Stretching zero-point energy of trifluoroacetic acid

Consider the 7 bonds of trifluoroacetic acid (SMILES O=C(O)C(F)(F)F), with the dihedral O–C–O–H near 0°, leaving out all other motion: 1 is C–F (1.327 Å, a = 2.11 Å⁻¹); 2 is C–C (1.547 Å, a = 1.83 Å⁻¹); 3 is C–O (1.197 Å, a = 2.24 Å⁻¹); 4 is C–O (1.334 Å, a = 2.21 Å⁻¹); 5 and 6 are C–F (1.338 Å, a = 2.12 Å⁻¹); 7 is O–H (0.974 Å, a = 2.32 Å⁻¹). With Δrᵢ a bond's extension and aᵢ its Morse parameter, let xᵢ = aᵢΔrᵢ ∈ ℝ, pᵢ = −i∂/∂xᵢ and yᵢ = 1 − exp(−xᵢ). Wilson's kinetic matrix and B3LYP/def2-SVP force constants, rounded and without couplings under 0.4%, give symmetric matrices g and f. In cm⁻¹, H = p·gp + y·fy, with

p·gp = 10.2p₁² + 9.41p₂² + 12.3p₃² + 12p₄² + 10.3(p₅² + p₆²) + 95.7p₇² − 3.8(p₁p₂ + p₂p₅ + p₂p₆) − 4.1(p₁p₅ + p₁p₆) − 6.4p₂p₃ − 3.9p₂p₄ − 8.2p₃p₄ − 3.3p₄p₇ − 4p₅p₆,
y·fy = 38800y₁² + 31600y₂² + 73300y₃² + 36500y₄² + 36200(y₅² + y₆²) + 37000y₇² + 3400y₁y₂ + 1000y₁y₃ + 670y₁y₄ + 9600(y₁y₅ + y₁y₆ + y₅y₆) + 5700y₂y₃ + 3800(y₂y₄ + y₂y₅ + y₂y₆) − 440y₂y₇ + 13000y₃y₄ + 1100(y₃y₅ + y₃y₆) − 970y₃y₇ + 1200(y₄y₅ + y₄y₆) + 1600y₄y₇.

Bound its lowest eigenvalue E. All claims are about this model, not about experiment.

Bounds, including any figure marked "at least", are rounded outwards (lower ones down, upper ones up); within lower bounds, ε and d·η/2 are rounded up. The percentages below come from the printed numbers.

Uncoupled, each bond would be a Morse oscillator with energy √(gᵢᵢfᵢᵢ) − gᵢᵢ/4, in all 626.545 + 542.951 + 946.446 + 658.816 + 2·608.048 + 1857.803 = 5848.657. Since |2gᵢⱼpᵢpⱼ| ≤ ε(gᵢᵢpᵢ² + gⱼⱼpⱼ²) for ε = |gᵢⱼ|/√(gᵢᵢgⱼⱼ), and likewise for f, paying for the cross terms leaves the shares (0.404, −0.062, 0.364, 0.429, 0.411, 0.411, 0.951) of the gᵢᵢ and (0.674, 0.714, 0.772, 0.753, 0.653, 0.653, 0.961) of the fᵢᵢ. With a share that is negative, this way of separating the bonds gives no useful bound.

Completing a square with any vector field F(x) gives p·gp ≥ div F − F·g⁻¹F. Take F = N(y − η) for a matrix N with diagonal d, so that div F = Σdᵢ(1 − yᵢ), and put η = f⁻¹d/2. What remains is a quadratic form, and

E ≥ tr N − d·η/2 whenever f − Nᵀg⁻¹N ⪰ 0.

For N = diag(430.8, 219, 624.2, 436.7, 422.3, 422.3, 1846) that matrix has the pivots 15600, 22900, 26400, 12600, 9910, 4970, 3.67, and E ≥ 4401.3 − 28.21. The choice N = √(gf) makes the matrix vanish. Its trace is half the sum of the harmonic frequencies 750.9, 1136.1, 1242.9, 1277.5, 1328.9, 1917.8, 3762.7, which before their rounding is at least 5708.38. It has d = (605.00, 500.29, 921.27, 628.09, 586.17, 586.17, 1881.38) and η = (0.00591, 0.00617, 0.00551, 0.00649, 0.00600, 0.00600, 0.0254), whose unrounded values give d·η/2 ≤ 35.32.

From above, take the product of exp(−bᵢ(1 − mᵢ)xᵢ + bᵢyᵢ), with b = (61.68, 57.95, 77.2, 55.15, 59.28, 59.28, 19.66) and means ⟨y⟩ = m = (0.00613, 0.0068, 0.00563, 0.00689, 0.00624, 0.00624, 0.0254). Its energy is 2907.78 (kinetic) + 2908.04 (variances) + 36.45 (m·fm). Ritz's method multiplies it by polynomials in y. Each distance below is to the best opposite bound, 5673.06 or 5673.76, relative to the anharmonic correction 35.32.

method | bound | distance | time
N diagonal | ≥ 4373.09 | 3680% | 30 ms
N on bonds that meet (27 entries) | ≥ 5654.5 | 55% | 70 ms
N full (49 entries) | ≥ 5673.06 | 2.0% | 20 ms
degree 0 (1 function) | ≤ 5852.3 | 507% | 70 ms
degree 2 (36 functions) | ≤ 5697.1 | 68% | 40 ms
degree 4 (330 functions) | ≤ 5677.2 | 12% | 70 ms
degree 6 (1716 functions) | ≤ 5674.3 | 3.5% | 100 ms
degree 8 (6435 functions) | ≤ 5673.76 | 2.0% | 400 ms

So 5673.06 ≤ E ≤ 5673.76 for trifluoroacetic acid, and the uncoupled value is too high by at least 170.

Forcing some entries of N to zero, and maximizing its trace again, shows what the 5 kinds of pair with the largest |NᵢⱼNⱼᵢ| are worth; the loss is the fall in the lower bound. Couplings are relative to the geometric mean of the diagonal, and the correlation of the y's is the Ritz state's.

pairs | bonds | in g | in f | correlation | loss
(2,3) | C–C, C–O | −0.297 | 0.059 | −0.180 | 180
(3,4) | C–O, C–O | −0.337 | 0.126 | −0.234 | 180
(2,4) | C–C, C–O | −0.184 | 0.056 | −0.138 | 100
(1,2) | C–F, C–C | −0.194 | 0.049 | −0.127 | 100
(2,5) (2,6) | C–C, C–F | −0.193 | 0.056 | −0.131 | 140

For other masses, recalculate the full N, and the Ritz value at degree 8 with b and m adapted to the new g. A deuteron on bond 7 makes g₇₇ = 50.72 and 5171.88 ≤ E ≤ 5172.57.

Gaps and ratios use the printed bounds unless stated. Intermediate decimals and uncertified values are each rounded from full precision. The final lower bound is that of the full N, kept to eight decimals.